Three quarks of masses 1, 15 and 15 with linear forces alone

In the 3D continuum (ħ = 1), with no exchange symmetry imposed, H = p₁²/2 + p₂²/30 + p₃²/30 + Σ rᵢⱼ. Bound the lowest energy E at zero total momentum.

Final and intermediate bounds are rounded outwards (lower ones down, upper ones up), with their coefficients rounded in the safe direction. Gaps come from the printed numbers.

1. Sharing the kinetic energy. Each of these momenta is conjugate to its pair's separation, and is squared using p₁ + p₂ + p₃ = 0:
k₁₂ = 5p₁/6 − p₂/6, k₁₂² = 5p₁²/6 + p₂²/6 − 5p₃²/36
k₁₃ = 5p₁/6 − p₃/6, k₁₃² = 5p₁²/6 − 5p₂²/36 + p₃²/6
k₂₃ = p₂/2 − p₃/2, k₂₃² = −p₁²/4 + p₂²/2 + p₃²/2
The kinetic energy is at least 0.307k₁₂² + 0.307k₁₃² + 0.0496k₂₃², term by term:
p₁²: (5/6)·0.307 + (5/6)·0.307 − (1/4)·0.0496 ≤ 1/2
p₂²: (1/6)·0.307 − (5/36)·0.307 + (1/2)·0.0496 ≤ 1/30
p₃²: −(5/36)·0.307 + (1/6)·0.307 + (1/2)·0.0496 ≤ 1/30

2. The pairs. H is at least the sum of three pair Hamiltonians, each its ak² plus its potential. If φu > 0 and Q = r(h − ε)(φu)/φ ≥ 0, then h ≥ ε, by Barta's inequality. The polynomial u is the series solution of Q = 0, cut off and rounded down.
As 0.307 ≥ 1/3.26, pairs 12 and 13 are each at least h/3.26, with h = −∇² + 3.26r.
ε = 5.00, φ = exp(−2.8r): Q = −ru″ − (2 − 5.6r)u′ + (5.6 − 12.84r + 3.26r²)u.
Then u = 1 + 2.8r + 3.086r² + 1.596r³ gives Q ≥ 0.004r + 0.0008r² + 5.2541r³ − 10.433r⁴ + 5.2029r⁵ ≥ 0, as 10.433² ≤ 4·5.2541·5.2029.
As 0.0496 ≥ 1/20.2, pair 23 is at least h/20.2, with h = −∇² + 20.2r.
ε = 17.07, φ = exp(−6r): Q = −ru″ − (2 − 12r)u′ + (12 − 53.07r + 20.2r²)u.
Then u = 1 + 6r + 15.15r² + 20.59r³ + 15.27r⁴ gives Q ≥ 0.03r + 0.1r² + 0.1095r³ + 129.51r⁴ − 394.47r⁵ + 308.45r⁶ ≥ 0, as 394.47² ≤ 4·129.51·308.45.
So E ≥ 5.00/3.26 + 5.00/3.26 + 17.07/20.2 ≥ 3.912.

3. A Gaussian. Take ψ = exp(−(r₁₂² + r₁₃² + 5r₂₃²)/2), and read its coefficients as conductances, with Laplacian
L = [2, −1, −1; −1, 6, −5; −1, −5, 6].
With node 3 grounded, its inverse is [6, 1; 1, 2]/11.
The resistances Rᵢⱼ are 6 (12), 6 (13) and 2 (23), over 11. Each component of rᵢⱼ has the variance Rᵢⱼ/2, so ⟨r⟩ = 2√(R/π) and ⟨1/r⟩ = 2/√(πR), while ⟨pᵢ²⟩ = 3Lᵢᵢ/2. The kinetic energy is (3/4)(2 + 6/15 + 6/15) = 2.1, and Σ⟨r⟩ = 2(√6 + √6 + √2)/√(11π) ≤ 2.1479.

4. The upper bound. Stretching that state by t gives ⟨H⟩ ≤ 2.1/t² + 2.1479t. At t = 1.25, E ≤ 4.029.

Result: 3.912 ≤ E ≤ 4.029. The gap is 8.7% of the trial state's kinetic energy, 2.1/1.25² ≈ 1.34. Exact pair levels, which guided each ε, would give 4.012, and a basis of Gaussians gives 4.018 (both uncertified).

Second case. With no exchange symmetry imposed, H = p₁²/2 + p₂²/30 + p₃²/30 + Σ (rᵢⱼ − 1/(10rᵢⱼ)).

1. Sharing the kinetic energy.
k₁₂ = 7p₁/8 − p₂/8, k₁₂² = 7p₁²/8 + p₂²/8 − 7p₃²/64
k₁₃ = 7p₁/8 − p₃/8, k₁₃² = 7p₁²/8 − 7p₂²/64 + p₃²/8
k₂₃ = p₂/2 − p₃/2, k₂₃² = −p₁²/4 + p₂²/2 + p₃²/2
The kinetic energy is at least 0.293k₁₂² + 0.293k₁₃² + 0.0575k₂₃², term by term:
p₁²: (7/8)·0.293 + (7/8)·0.293 − (1/4)·0.0575 ≤ 1/2
p₂²: (1/8)·0.293 − (7/64)·0.293 + (1/2)·0.0575 ≤ 1/30
p₃²: −(7/64)·0.293 + (1/8)·0.293 + (1/2)·0.0575 ≤ 1/30

2. The pairs.
As 0.293 ≥ 1/3.42, pairs 12 and 13 are each at least h/3.42, with h = −∇² − 0.342/r + 3.42r.
ε = 4.72, φ = exp(−3r): Q = −ru″ − (2 − 6r)u′ + (5.658 − 13.72r + 3.42r²)u.
Then u = 1 + 2.82r + 3.19r² + 1.75r³ gives Q ≥ 0.018 + 0.01556r + 0.05862r² + 7.279r³ − 13.11r⁴ + 5.985r⁵ ≥ 0, as 13.11² ≤ 4·7.279·5.985.
As 0.0575 ≥ 1/17.4, pair 23 is at least h/17.4, with h = −∇² − 1.74/r + 17.4r.
ε = 11.3, φ = exp(−5.3r): Q = −ru″ − (2 − 10.6r)u′ + (8.86 − 39.39r + 17.4r²)u.
Then u = 1 + 4.43r + 7.80r² + 6.44r³ gives Q ≥ 0.0178r + 0.0903r² + 31.69r³ − 118.0r⁴ + 112.0r⁵ ≥ 0, as 118.0² ≤ 4·31.69·112.0.
So E ≥ 4.72/3.42 + 4.72/3.42 + 11.3/17.4 ≥ 3.409.

3. A Gaussian. Take ψ = exp(−(r₁₂² + r₁₃² + 6r₂₃²)/2), and read its coefficients as conductances, with Laplacian
L = [2, −1, −1; −1, 7, −6; −1, −6, 7].
With node 3 grounded, its inverse is [7, 1; 1, 2]/13.
The resistances Rᵢⱼ are 7 (12), 7 (13) and 2 (23), over 13. The kinetic energy is (3/4)(2 + 7/15 + 7/15) = 2.2, Σ⟨1/r⟩ = 2√(13/π)·(1/√7 + 1/√7 + 1/√2) ≥ 5.9522, and Σ⟨r⟩ = 2(√7 + √7 + √2)/√(13π) ≤ 2.0986.

4. The upper bound. Stretching that state by t gives ⟨H⟩ ≤ 2.2/t² + 2.0986t − 0.59522/t. At t = 1.2, E ≤ 3.551.

Result: 3.409 ≤ E ≤ 3.551. The gap is 9.3% of the trial state's kinetic energy, 2.2/1.2² ≈ 1.53. Exact pair levels would give 3.514, and a basis of Gaussians gives 3.526 (both uncertified).